NH₂⁸⁺ as an isosceles triangle with an apex of 40°, lowest π state: a two-sided bound from Temple's inequality, with the next level bounded by Sturmians

An electron moves around these fixed nuclei, with positions (x, y, z) in bohr:
  1: charge 7 at (−0.002, 0, 0)
  2: charge 1 at (0.374, 0.137, 0)
  3: charge 1 at (0.374, −0.137, 0)
E is the lowest level that is odd in z. In atomic units, without the constant repulsion between the nuclei, H = −∇²/2 + V, where V is the sum over the nuclei of −(charge)/(distance from the nucleus). The lowest such state is χ = z times a positive function, as it has no nodes beyond those that its symmetry forces. Since ∇²χ = 0, ∇²(χf) = χΔf, where Δf = ∇²f + 2∇χ·∇f/χ.
A variational calculation with many Gaussians gives E ≈ −9.237 (computed). It guides the search, but the proof does not rely on it. The task is to bound E from both sides, without a basis set. Proved bounds are rounded outwards at each step, and the window comes from the printed bounds.

Let E₁ be the next level among states that are odd in z and even in y, as the lowest one is. On these states (H − E)(H − E₁) ≥ 0, as no level lies between. For a trial state with mean ⟨H⟩ < E₁ and variance σ² = ⟨H²⟩ − ⟨H⟩², that gives
  ⟨H⟩ − σ²/(E₁ − ⟨H⟩) ≤ E ≤ ⟨H⟩ (Temple's inequality).
E₁ may be replaced by a proved lower bound that is still above ⟨H⟩, but not by a variational estimate, which is too high. So first bound E₁ from below.

Let T = (k² − ∇²)/2. By the Birman–Schwinger principle, H has as many levels below −k²/2 as −kT⁻¹V has eigenvalues above k. For one nucleus of charge Z, that operator's eigenvalues are Z/n, and its eigenfunctions are the Sturmians of shell n, which are hydrogen-like orbitals that all have the exponent k. Keep the shells n ≤ N on each nucleus, and raise its other eigenvalues to Z/(N + 1). In the inner product ⟨f|T|g⟩, that gives
  −kT⁻¹V ≤ C + F,
where the number C is the sum of Z/(N + 1) over the nuclei, and F is the sum of Z(1/n − 1/(N + 1)) times the projection on each shell that is kept. F has finite rank, so its eigenvalues are those of a small matrix of the Sturmians' overlaps. These are polynomials times exponentials, such as (1 + kR) exp(−kR) for two 1s Sturmians a distance R apart. If C plus F's second largest eigenvalue on these states is at most k, then E₁ ≥ −k²/2. Each step tries one more shell on each group of nuclei, up to N = 3, and keeps the best if it gains enough. Here are the smallest such k, rounded up, as shells are added, where N is listed for the groups of nuclei {1} and {2, 3}:
  N | size of the matrix | C | k | F's two largest eigenvalues | −k²/2, rounded down
  2, 2 | 2 | 3.000 | 3.09 | 1.396, 0.087 | −4.8
One more step, not shown, raises the bound by less than 5% of its distance from the computed E, so it is not kept. At k = 3.09, the condition was verified in interval arithmetic, which proves E₁ ≥ −4.8.

Terms that are alike share a coefficient, and are written as sums:
  Σ is over all the nuclei
  Σ_A is over nucleus 1
  Σ_K is over the pair (2, 3), 0.27 apart
  Σ_L is over the pairs (1, 2) and (1, 3), 0.40 apart
Inside a sum, a is the electron's distance from the first nucleus and b from the second. So |∇a| = 1 and Δa = 4/a, and c = ∇a·∇b is the cosine of the angle between the directions to the two nuclei. Also r² = x² + y² + z².

Now take ψ = χP, with P a combination of Slater-like functions, so that Hψ = χ(VP − ΔP/2). The variance is the mean square of Hψ/ψ − ⟨H⟩, the deviation of the local energy. The tables of regions show where that is large, but do not steer the search. Each round scans a fixed list of functions, with exponents and constants sized from the variational calculation, skipping any that are nearly combinations of those in use. Of the candidates that do not raise ⟨H⟩ too far, it keeps the one that gives the least σ². The others shown are sampled afterwards, favouring a low σ² or ⟨H⟩ but leaving out near-ties with the one kept. These rounds are only computed, and the last state is then treated rigorously.

Using the computed E, draw an exponent at random near 0.9√(−2E), and round it. Start with equal orbitals on all the nuclei, P = Σ(exp(−3.7a)).
Then ⟨H⟩ ≈ −8.5 and σ² ≈ 9.3. Temple's correction is about 9.3/3.7 ≈ 2.5.

Round 1. The variance comes from these regions:
  region | probability | share of σ² | mean deviation there
  within 0.1 of nucleus 1 | under 0.5% | 2% | −27
  within 0.1 of nucleus 2 or 3 | under 0.5% | 10% | 31
  in between | 89% | 87% | −0.1
  over 1 from every nucleus | 11% | 1% | 0.5
Some of the candidates have these Laplacians:
  f = Σ_L(exp(−3.7a)/(2 + b)), Δf = Σ_L((−14.8/(a(2 + b)) + 13.69/(2 + b) − 4/(b(2 + b)²) + 7.4c/(2 + b)² + 2/(2 + b)³) exp(−3.7a)).
  f = Σ_K(ab exp(−3a − 3b)), Δf = Σ_K((4a/b + 4b/a − 6a(3 + c) − 6b(3 + c) + 2c + 18ab(1 + c)) exp(−3a − 3b)).
  f = exp(−3.7√(0.3 + r²)), Δf = (13.69r²/(0.3 + r²) + 3.7r²/((0.3 + r²)√(0.3 + r²)) − 18.5/√(0.3 + r²)) exp(−3.7√(0.3 + r²)).
  f = Σ_A(exp(−3.7a)), Δf = Σ_A((13.69 − 14.8/a) exp(−3.7a)).
With the coefficients that minimize σ² for each of the 90 candidates, the results include:
  function | its coefficient | ⟨H⟩ | σ²
  Σ_L(exp(−3.7a)/(2 + b)) | 26 | −9.223 | 0.115
  Σ_K(ab exp(−3a − 3b)) | 14 | −8.315 | 7.19
  exp(−3.7√(0.3 + r²)) | 9.2 | −8.660 | 5.89
  Σ_A(exp(−3.7a)) | 14 | −9.129 | 0.809
Keep Σ_L(exp(−3.7a)/(2 + b)). Rounded, P = Σ(exp(−3.7a)) + 30 Σ_L(exp(−3.7a)/(2 + b)).
Then ⟨H⟩ ≈ −9.224 and σ² ≈ 0.12. Temple's correction is about 0.12/4.4 ≈ 0.027.

Round 2. The variance comes from these regions:
  region | probability | share of σ² | mean deviation there
  within 0.1 of nucleus 1 | under 0.5% | 7% | 2.4
  within 0.1 of nucleus 2 or 3 | under 0.5% | 1% | 1.0
  in between | 92% | 69% | −0.05
  over 1 from every nucleus | 8% | 23% | 0.6
Some of the candidates have these Laplacians:
  f = Σ_K((a + b) exp(−1.85a − 1.85b)), Δf = Σ_K((4/a − 7.4(a + b)/a + 4/b − 7.4(a + b)/b − 7.4(1 + c) + 6.845(1 + c)(a + b)) exp(−1.85a − 1.85b)).
  f = Σ_L(ab exp(−5a − 5b)), Δf = Σ_L((4a/b + 4b/a − 10a(3 + c) − 10b(3 + c) + 2c + 50ab(1 + c)) exp(−5a − 5b)).
  f = Σ_L((a + b)² exp(−1.85a − 1.85b)), Δf = Σ_L((8(a + b)/a − 7.4(a + b)²/a + 8(a + b)/b − 7.4(a + b)²/b + 4(1 + c) − 14.8(1 + c)(a + b) + 6.845(1 + c)(a + b)²) exp(−1.85a − 1.85b)).
  f = z² exp(−3.7√(0.3 + r²))/(0.3 + r²), Δf = (6/(0.3 + r²) − 33.3z²/((0.3 + r²)√(0.3 + r²)) − 18z²/(0.3 + r²)² + 13.69r²z²/(0.3 + r²)² + 18.5r²z²/((0.3 + r²)²√(0.3 + r²)) + 8r²z²/(0.3 + r²)³) exp(−3.7√(0.3 + r²)).
With the coefficients that minimize σ² for each of the 89 candidates, the results include:
  function | its coefficient | ⟨H⟩ | σ²
  Σ_K((a + b) exp(−1.85a − 1.85b)) | −0.62 | −9.2293 | 0.0925
  Σ_L(ab exp(−5a − 5b)) | 56 | −9.2301 | 0.0509
  Σ_L((a + b)² exp(−1.85a − 1.85b)) | −0.21 | −9.2342 | 0.0612
  z² exp(−3.7√(0.3 + r²))/(0.3 + r²) | −1.7 | −9.2262 | 0.107
Keep Σ_L(ab exp(−5a − 5b)). Rounded, P = Σ(exp(−3.7a)) + 30 Σ_L(exp(−3.7a)/(2 + b)) + 60 Σ_L(ab exp(−5a − 5b)).
Then ⟨H⟩ ≈ −9.231 and σ² ≈ 0.052. Temple's correction is about 0.052/4.4 ≈ 0.012.
One more round finds a smaller σ², but it is below the search's preset floor on σ², so that state is not kept, and the search stops.

For the last state kept, integration with interval arithmetic on boxes, with separate bounds at the nuclei and far away, gives −9.2315 ≤ ⟨H⟩ ≤ −9.2295 and σ² ≤ 0.0522. Temple's correction is at most 0.0522/4.42 ≤ 0.0119, which proves −9.2434 ≤ E ≤ −9.2295, a window of 0.014.